Casimir bounds for a Heisenberg magnet on the infinite square-kagome lattice

Site i has spin sᵢ and spin vector Sᵢ (ħ = 1), for which its name also stands. Letters name the sites of a cell, subscripts give the cell's coordinates, and H is the sum of h over all translations. Enclose the ground-state energy per cell, e₀, for
  (a) h = a₀₀·b₀₀ + b₀₀·c₀₀ + c₀₀·d₀₀ + a₀₀·d₀₀ + 4a₀₀·f₀₀ + 4b₀₀·f₀₀ + 4c₁₀·f₀₀ + 4d₁₀·f₀₀ + 4b₀₀·g₀₀ + 4c₀₀·g₀₀ + 4a₀₁·g₀₀ + 4d₀₁·g₀₀, with spin 1/2 on sites a, b, c and d; 5/2 on sites f and g
  (b) h = −a₀₀·b₀₀ − b₀₀·c₀₀ − c₀₀·d₀₀ − a₀₀·d₀₀ + 2a₀₀·f₀₀ + 2b₀₀·f₀₀ + 2c₁₀·f₀₀ + 2d₁₀·f₀₀ + 2b₀₀·g₀₀ + 2c₀₀·g₀₀ + 2a₀₁·g₀₀ + 2d₀₁·g₀₀, with all spins 1

Bounds are rounded outwards (lower ones down, upper ones up). Percentages come from the rounded numbers as printed.

(a) Giving each term its own lowest eigenvalue, e₀ ≥ −59. Larger blocks can do better, and the addition of angular momenta solves some of them. Translates of a term count as the same term.

If the spins of two groups of sites add up to p ≥ q, the scalar product of their spin vectors is at least −q(p + 1). Allowing stars (a site with some of its neighbours), write h as the sum of the left sides in
  3a₀₁·(g₀₀ + f₀₁) ≥ −3·(1/2)·6 = −9
  a₀₁·(g₀₀ + b₀₁ + d₀₁ + f₀₁) ≥ −(1/2)·7 = −7/2
  4b₀₀·(f₀₀ + g₀₀) ≥ −4·(1/2)·6 = −12
  3c₁₀·(f₀₀ + g₁₀) ≥ −9
  c₁₀·(f₀₀ + b₁₀ + d₁₀ + g₁₀) ≥ −7/2
  4d₁₁·(g₁₀ + f₀₁) ≥ −12
The shared terms add up: 3 + 1 = 4 for a₀₁·g₀₀, a₀₀·f₀₀, c₁₀·f₀₀, c₀₀·g₀₀. So e₀ ≥ −49. Allowing fully connected groups gains nothing. Allowing bipartite blocks (two groups with every bond between them) gains nothing.

For an upper bound, take the state, repeated in every cell, with
  f₀₀ + g₀₀ (spin 5) and b₀₀ coupled to spin 9/2 down, with scalar product −3 and ⟨b₀₀ᶻ⟩ = 9/22, ⟨f₀₀ᶻ⟩ = ⟨g₀₀ᶻ⟩ = −27/11
  a₀₀ᶻ = c₀₀ᶻ = d₀₀ᶻ = 1/2
In a group of sites at its largest spin p, Sᵢ acts as sᵢ/p times the group's spin, and an inner bond gives sᵢsⱼ. The moments follow from a rule: if spins p and q are coupled to total spin S with Sᶻ = S, the first has the mean z component [S(S+1) + p(p+1) − q(q+1)]/(2S + 2). A bond between separate factors of the state gives ⟨Sᵢᶻ⟩⟨Sⱼᶻ⟩. This gives ⟨h⟩ = (1/2)·(9/22) + (9/22)·(1/2) + (1/2)·(1/2) + (1/2)·(1/2) + 4·(1/2)·(−27/11) + 4·(−3/2) + 4·(−27/11)·(1/2) + 4·(−27/11)·(1/2) + 4·(−3/2) + 4·(1/2)·(−27/11) + 4·(−27/11)·(1/2) + 4·(−27/11)·(1/2) = −446/11 ≤ −40.5454.

Hence −49 ≤ e₀ ≤ −40.5454, a gap of 21% of the trial energy's depth below the spectrum's mean (at 0).

(b) Term by term, e₀ ≥ −36.

Allowing stars, write h as the sum of the left sides in
  −a₀₀·b₀₀ ≥ −1
  −b₀₀·c₀₀ ≥ −1
  −c₀₀·d₀₀ ≥ −1
  −a₀₀·d₀₀ ≥ −1
  2f₀₀·(a₀₀ + b₀₀ + c₁₀ + d₁₀) ≥ −2·1·5 = −10
  2g₀₀·(b₀₀ + c₀₀ + a₀₁ + d₀₁) ≥ −10
So e₀ ≥ −24. Allowing fully connected groups gains nothing. Allowing bipartite blocks gains nothing.

For an upper bound, take the state, repeated under the translations (x, y) with y even, with
  a₀₀ + b₀₀ + c₁₀ + d₁₀ (spin 4) and f₀₀ coupled to spin 3 down, with scalar product −5 and ⟨a₀₀ᶻ⟩ = ⟨b₀₀ᶻ⟩ = ⟨c₁₀ᶻ⟩ = ⟨d₁₀ᶻ⟩ = −15/16, ⟨f₀₀ᶻ⟩ = 3/4
  a₁₁ + b₁₁ + c₂₁ + d₂₁ (spin 4) and f₁₁ coupled to spin 3 down, with scalar product −5 and ⟨a₁₁ᶻ⟩ = ⟨b₁₁ᶻ⟩ = ⟨c₂₁ᶻ⟩ = ⟨d₂₁ᶻ⟩ = −15/16, ⟨f₁₁ᶻ⟩ = 3/4
  g₀₀ᶻ = g₀₁ᶻ = 1
Two cells give e₀ ≤ [−1 − (−15/16)·(−15/16) − 1 − (−15/16)·(−15/16) + 2·(−5/4) + 2·(−5/4) + 2·(−5/4) + 2·(−5/4) + 2·(−15/16) + 2·(−15/16) + 2·(−15/16) + 2·(−15/16) − 1 − (−15/16)·(−15/16) − 1 − (−15/16)·(−15/16) + 2·(−5/4) + 2·(−5/4) + 2·(−5/4) + 2·(−5/4) + 2·(−15/16) + 2·(−15/16) + 2·(−15/16) + 2·(−15/16)]/2 = −2721/128 ≤ −21.2578.

Hence −24 ≤ e₀ ≤ −21.2578, a gap of 13% of the trial energy's depth below the spectrum's mean (at 0).